Magnetization steps of spins 1/2 on an open chain of 10

All 10 sites have spin s = 1/2. H = Σ J Sᵢ·Sⱼ over 9 bonds:
J = 1 on 1–2, 2–3, 3–4, 4–5, 5–6, 6–7, 7–8, 8–9, 9–10
Bound the lowest energy E(S) of each total spin. With M the total Sᶻ, which M are provably the ground state's in H − hM?

Bounds on E(S) are rounded outwards (lower ones down, upper ones up), and the largest ε is rounded up. Gaps, steps and percentages come from the printed numbers.

The polarized state has E(5) = 9×0.25 = 2.25. A magnon Σ uᵢS⁻ᵢ lowers this by ε if εuᵢ = Σⱼ J sⱼ(uᵢ − uⱼ). Here Σⱼ J sⱼ is 0.5 on {1,10} and 1 on {2…9}, which leads to ε(ε − 1)(ε² − (3/2)ε + 1/4)(ε² − (5/2)ε + 5/4)(ε⁴ − 4ε³ + (19/4)ε² − (3/2)ε + 1/16) = 0. The largest ε is the top root of ε⁴ − 4ε³ + (19/4)ε² − (3/2)ε + 1/16, just under 1.9511. Magnons are bosons whose hard cores and SᶻSᶻ repulsion (J > 0) only raise the energy, so E(5 − k) ≥ 2.25 − 1.9511k, and ε is the saturation field.

For S = 1, split H − 0.2M into solvable pieces, whose minima add up to a lower bound. S(A) sums the spins on the sites A, and a ⊗ b → c gives the sizes of two spins and of their sum. M′ is a piece's own M:
  0.2 S₁·S₂ − 0.2M′ is least at 1/2 ⊗ 1/2 → 0: 0.2×(−0.75) − 0.2×0 = −0.15; likewise S₉·S₁₀
  0.2 S₃·S₄ − 0.2M′ is least at 1/2 ⊗ 1/2 → 0: 0.2×(−0.75) − 0.2×0 = −0.15; likewise S₇·S₈
  0.2 S₅·S₆ − 0.2M′ is least at 1/2 ⊗ 1/2 → 0: 0.2×(−0.75) − 0.2×0 = −0.15
  0.8 S₂·S(1,3) is least at 1/2 ⊗ 1 → 1/2: 0.8×(−1) = −0.8; likewise S₉·S(8,10)
  0.2 S₃·S(2,4) is least at 1/2 ⊗ 1 → 1/2: 0.2×(−1) = −0.2; likewise S₈·S(7,9)
  0.6 S₄·S(3,5) is least at 1/2 ⊗ 1 → 1/2: 0.6×(−1) = −0.6; likewise S₇·S(6,8)
  0.4 S₅·S(4,6) is least at 1/2 ⊗ 1 → 1/2: 0.4×(−1) = −0.4; likewise S₆·S(5,7)
Bonds in several pieces get their full J: 0.8 + 0.2 = 1 on 1–2, 2–3; 0.6 + 2×0.2 = 1 on 3–4; 0.6 + 0.4 = 1 on 4–5; 2×0.4 + 0.2 = 1 on 5–6 (and bonds equivalent by symmetry). The pieces' fields total 0.2 on every site. The sum is −2×0.15 − 2×0.15 − 0.15 − 2×0.8 − 2×0.2 − 2×0.6 − 2×0.4 = −4.75, so at M = S, E(S) ≥ −4.75 + 0.2S.

A moment bound minimizes ⟨H⟩ requiring only ⟨O†O⟩ ≥ 0 for spin polynomials O of a given degree (at degree 3, scalars and vectors on connected sites), and that S² acts as S(S+1) in the moments used. From degree 2 it also uses two facts about a sector's lowest state: ⟨[H, Sᵢ·Sⱼ×Sₖ]⟩ = 0, and ⟨[O, [H, O]]⟩ ≥ 0 for O = Σ c Sᵢ·Sⱼ. At S = 1 the sizes are 25 (<0.1 s), 355 (0.3 s) and 478 (0.5 s) moments. Certified bounds on E(S), with the pieces retuned for each S:
S | multiplets | magnons ≥ | pieces ≥ | degree 1 ≥ | degree 2 ≥ | degree 3 ≥ | trial ≤
4 | 9 | 0.298 | 0.250 | −3.461 | 0.298 | 0.298 | 0.299
3 | 35 | −1.653 | −1.750 | −4.866 | −1.524 | −1.498 | −1.484
2 | 75 | −3.604 | −3.750 | −5.887 | −3.002 | −2.968 | −2.951
1 | 90 | −5.555 | −4.550 | −6.509 | −3.950 | −3.934 | −3.930
0 | 42 | −7.506 | −4.750 | −6.751 | −4.259 | −4.259 | −4.258

Relative to the spectrum's width, about 2.25 + 4.258 = 6.508, the worst gaps to the trial energies are 50% for magnons (at S = 0), 12% for pieces (at S = 2), 58% for degree 1 (at S = 4), 0.78% for degree 2 (at S = 2) and 0.26% for degree 3 (at S = 2).

M = S is lowest wherever its trial energy − hS is below the lower bound − hS′ of every other spin S′. That proves these steps below saturation:
  M = 0 between h = 0 and −3.934 + 4.258 = 0.324
  M = 1 between h = −3.93 + 4.259 = 0.329 and −2.968 + 3.93 = 0.962
  M = 2 between h = −2.951 + 3.934 = 0.983 and −1.498 + 2.951 = 1.453
  M = 3 between h = −1.484 + 2.968 = 1.484 and 0.298 + 1.484 = 1.782
  M = 4 between h = 0.299 + 1.498 = 1.797 and 2.25 − 0.299 = 1.951
The widest of these, at 1/5 of the full M, spans 32% of the saturation field. The graph is bipartite, so Lieb–Mattis gives S = 0 at h = 0 without any numerics.